Inner projections for two particles on a 4-sphere, with Rydberg-dressed repulsion

Two spin-½ fermions on the surface of a 4-sphere in ℝ⁵ have H = −½(∇₁² + ∇₂²) + V, with V = 10/(1 + r⁶) along the chord r, for unit radius. E is the lowest level of symmetry ¹P°, whose states are functions of r times z₁ + z₂.

Bounds are rounded outwards (lower ones down, upper ones up). Gaps come from the printed numbers.

Write the state as f(r) times the free state with orbital momenta 0 and 1. On f, H = 2 + K + V, and means ⟨…⟩ have the weight r³(4 − r²)² on [0, 2]. Here Krᵏ = ¼k(k + 8) rᵏ − k(k + 2) rᵏ⁻², so Kr² = −8 + 5r² and Kr³ = −15r + (33/4)r³. Its levels are 0, 5, 12, … ⟨Krᵏ⟩ = 0 and ⟨r⟩ = 128/105 give ⟨r²⟩ = 8/5, ⟨r³⟩ = 512/231, ⟨r⁴⟩ = 16/5, ⟨r⁵⟩ = 2048/429, ⟨r⁶⟩ = 256/35, ⟨r⁷⟩ = 8192/715, ⟨r⁸⟩ = 128/7, ⟨r⁹⟩ = 32768/1105, ⟨r¹⁰⟩ = 1024/21, ⟨r¹¹⟩ = 131072/1615 and ⟨r¹²⟩ = 2048/15.

Schwarz's inequality gives V ≥ |g⟩⟨g|/⟨g²/V⟩ for any g. Choosing g = (K − ε)f makes this weaker repulsion solvable: it lifts as many of K's levels above ε as the quadratic form G = ⟨fg⟩ + ⟨g²/V⟩ has negative directions. Try f = 1, with Kf = 0 and 1/V = (1 + r⁶)/10:
⟨(1 + r⁶)f²⟩ = ⟨1 + r⁶⟩ = 1 + 256/35 = 291/35.
So G = (291/350)ε² − ε, negative from 0 to 1.203. Hence E − 2 ≥ 1.202.

At ε = 2.195, one level must be lifted:
f = 1 + 7.3r² − 1.2r³
g = −60.595 + 18r + 20.4765r² − 7.266r³
⟨fg⟩ ≈ ⟨−60.595 + 18r − 421.867r² + 196.848r³ + 127.87845r⁴ − 77.6136r⁵ + 8.7192r⁶⟩ ≈ −174.869
⟨g²/V⟩ ≈ ⟨367.1754 − 218.142r − 215.7547r² + 161.77205r³ + 15.771105r⁴ − 29.75645r⁵ + 372.45488r⁶ − 218.142r⁷ − 215.7547r⁸ + 161.77205r⁹ + 15.771105r¹⁰ − 29.75645r¹¹ + 5.2794756r¹²⟩ ≈ 174.783.
G ≈ −0.086 < 0, so E − 2 ≥ 2.195. Bazley's projection on 1, 2, 4, 8 and 16 of K's eigenfunctions gives 1.202, 2.146, 2.211, 2.22758 and 2.227750009.

Building f from the first n of 1, r², r³, …, with Rayleigh–Ritz in the same, encloses E − 2. Gaps are relative to V's shift of this level, about 2.23.
n | lower | upper | gap | time
2 | 2.146 | 2.234 | 3.9% | 9 ms
3 | 2.195 | 2.234 | 1.7% | 0.15 s
4 | 2.2184 | 2.2282 | 0.44% | 0.11 s
6 | 2.2264 | 2.2278 | 0.063% | 20 ms
8 | 2.22756 | 2.22776 | 0.0090% | 40 ms
12 | 2.2277467 | 2.2277501 | 0.00015% | 70 ms
16 | 2.227749979 | 2.227750026 | 2.1×10⁻⁶% | 0.12 s
So, with Bazley's lower bound, 4.227750009 ≤ E ≤ 4.227750026.